Heat-bath dynamics of the paths of a 3-state Markov chain

A doubly infinite sequence of the letters a, b, c is a stationary Markov chain, whose transition matrix is [[4,1,1], [3,0,3], [3,3,0]]/6. At rate 1 each site is redrawn given all the others. Bound the generator's gap Δ in equilibrium.

All bounds are rounded outwards (lower ones down, upper ones up). The percentage width comes from the printed bounds, as does the percentage after “at least”, which is rounded down.

Minus the generator is H = Σhᵢ, with projectors hᵢ = 1 − (conditional average over site i). In each context, with a dot for that site, the odds of a:b:c are
16:3:3 in a·a
4:0:3 in a·b b·a
4:3:0 in a·c c·a
1:0:3 in b·b
1:3:0 in c·c
Elsewhere its value is forced.
The moves connect all fillings of 2 or more sites, so only constants are invariant.

Path coupling gives Δ ≥ κ if a one-site difference between two copies always heals faster, by κ, than it spreads. The same update rule extends to forbidden configurations, so the copies may pass through those. The difference heals at rate 1, and spreads at the total variation by which it shifts a neighbour's law. When the site beyond is a, b, c, that is:
difference | either side | worst total
a/b | 45/154, 9/28, 3/7 | 6/7
a/c | 45/154, 3/7, 9/28 | 6/7
b/c | 3/7, 3/4, 3/4 | 3/2
So κ = 1 − 3/2 = −1/2, which fails.

On 2 free sites (in parentheses) between fixed ones, the nonzero blocks of H are
a(aa,ab,ac,ba,bc,ca,cb)a: [[84,−21,−21,−21,0,−21,0], [−112,199,−21,0,0,0,−66], [−112,−21,199,0,−66,0,0], [−112,0,0,199,−66,−21,0], [0,0,−88,−88,176,0,0], [−112,0,0,−21,0,199,−66], [0,−88,0,0,0,−88,176]]/154, eigenvalues 0, 4/7, 65/77, 89/77, 10/7, …
a(aa,ac,ba,bc,ca)b (and 3 more with this spectrum): [[216,−132,−42,0,−42], [−176,308,0,−132,0], [−224,0,497,−231,−42], [0,−176,−77,253,0], [−224,0,−42,0,266]]/308, characteristic polynomial x(x − 1)(x − 2)(4312x² − 8624x + 3655), eigenvalues 0, 0.610, 1, 1.39, 2
b(aa,ac,ca)b (and 1 more with this spectrum): [[6,−3,−3], [−4,4,0], [−4,0,4]]/7, eigenvalues 0, 4/7, 10/7
b(aa,ab,ca,cb)c (and 1 more with this spectrum): [[24,−12,−12,0], [−16,37,0,−21], [−16,0,37,−21], [0,−7,−7,14]]/28, eigenvalues 0, 19/28, 37/28, 2

A short certificate, checked exactly, is M = {h₁,h₂} + ΣᵢΣ_P aᵢ(P) Pᵢ ≥ 0, where h = ΣP, with one projector P for each context:
context | a₁, a₂ | 1 − Σa
a·a, a·b, a·c, b·a, c·a | 3/7, 3/7 | 1/7
b·b, c·c | 1/2, 5/14 | 1/7
The anticommutators have total weight 1 at distance 1, as in H², and farther terms commute and have products ≥ 0. So the translates of M add up to at most H² − (1/7)H, and Δ ≥ 1/7.

The transfer matrix on a, b, c is [[4,1,1], [3,0,3], [3,3,0]]/6. From (2x + 1)(6x − 1)(x − 1) = 0 its top eigenvalue is 1, with left vector (3, 1, 1) and right (1, 1, 1). So P(aa) = 2/5, P(ab) = 1/10, P(ac) = 1/10, P(ba) = 1/10, P(bc) = 1/10, P(ca) = 1/10, P(cb) = 1/10.

Upper bounds. A test function Σₓe^(ikx)uₓ gives Δ ≤ f/S, its Dirichlet form over its variance, per site. Below, [w] is 1 where the string w occurs and 0 elsewhere. For u = [b] − [c] at k = π, f sums probability × rate × |change|² over one direction of each move that contributes: a(b→a)a 1/20 × 8/11 × 1; a(b→a)c 1/20 × 4/7 × 1; a(c→a)a 1/20 × 8/11 × 1; a(c→a)b 1/20 × 4/7 × 1; a(c→b)a 1/20 × 3/22 × 4; b(c→a)a 1/20 × 4/7 × 1; b(c→a)b 1/20 × 1/4 × 1; c(b→a)a 1/20 × 4/7 × 1; c(b→a)c 1/20 × 1/4 × 1. S is the Fourier sum of the covariances at all distances. The best few distinct bounds from each length of string, with k the best multiple of π/2 or π/3 for each u:
u | mean | covariance at distance 0, 1, … | k | S | f | Δ ≤
[a] | 3/5 | 6/25, 1/25, 1/150 | 0 | 42/125 | 653/3080 | 0.631
[b] | 1/5 | 4/25, −1/25, 2/75 | π | 12/35 | 139/1232 | 0.330
[a] − [b] | 2/5 | 16/25, 1/25, 1/25 | 0 | 296/375 | 3307/6160 | 0.681
[b] − [c] | 0 | 2/5, −1/5, 1/10 | π | 6/5 | 67/280 | 67/336
[aa] | 2/5 | 6/25, 8/75, 4/225 | 0 | 62/125 | 156/385 | 0.817
[bc] | 1/10 | 9/100, −1/100, 3/200 | π | 23/140 | 23/280 | 1/2
[aaa] | 4/15 | 44/225, 8/75, 32/675 | 0 | 196/375 | 1748/3465 | 0.966
[bcb] | 1/20 | 19/400, −1/400, 1/100 | π | 47/560 | 67/1120 | 67/94
Optimizing u on 2, 3, 4, 5, 6 sites (4, 10, 24, 58, 140 parameters, 0.1 s) gives Δ ≤ 0.1992, 0.1987, 0.1986, 0.1986, 0.1986 at k = π.

Lower bounds. Let εₘ be the least nonzero level of m consecutive terms with the worst fixed boundary. Terms more than 1 apart commute, so their products are ≥ 0, and ‖h‖ ≤ 1. Squaring the block and adding its translates, as Knabe did, then gives Δ ≥ (mεₘ − 1)/(m − 1). Gosset and Mozgunov's weights j(m + 1 − j) on the terms give (28/27)(ε₆ − 3/28) at m = 6. More flexibly, a semidefinite program makes Σᵢⱼhᵢhⱼ/(m − |i − j|) − γΣhᵢ/m + Y⊗1 − 1⊗Y ≥ 0 on the block, where Y acts on the excited states of m − 1 terms, within each class of strings that they connect. Over all translates Y cancels and only distant products are missing, so H² ≥ γH and Δ ≥ γ.
m | largest matrix | εₘ ≥ | that boundary | Knabe | Gosset–Mozgunov | unknowns in Y | γ | seconds
2 | 7 | 4/7 | a…a | 1/7 | 1/7 | 9 | 0.142 | 0.04
3 | 17 | 0.4108 | a…a | 0.1162 | 0.153 | 79 | 0.179 | 0.06
4 | 41 | 0.3356 | a…a | 0.114 | 0.161 | 528 | 0.1919 | 0.2
5 | 99 | 0.2946 | a…a | 0.118 | 0.165 | 3244 | 0.1966 | 7
6 | 239 | 0.2698 | a…a | 0.123 | 0.168 | – | not run | 0.08

What mattered at m = 4. Each version of that inequality is limited by a worst block state (uncertified), whose products at distance 0, 1, … add up to about the best γ, in units of its energy. With Y = 0 it has 14, 36, 36, 14% of its energy on successive terms, whereas Y forces equal shares.
version | % of its energy in the leading contexts | products by distance | γ
Y = 0 | a·a: 54, a·b: 10, a·c: 10, b·a: 10, the rest: 16 | 1.000, −0.887, 0.002, 0.0001 | 0.115
no products beyond distance 1 | a·a: 49, a·b: 11, a·c: 11, b·a: 11, the rest: 18 | 1.000, −0.812 | 0.188
full | a·a: 44, a·b: 12, a·c: 12, b·a: 12, the rest: 20 | 1.000, −0.808, ≈0, ≈0 | 0.1919

So 0.1966 ≤ Δ ≤ 0.1986, a width of 1.0% of the upper bound. The level ε₆ exceeds Δ by at least 35%.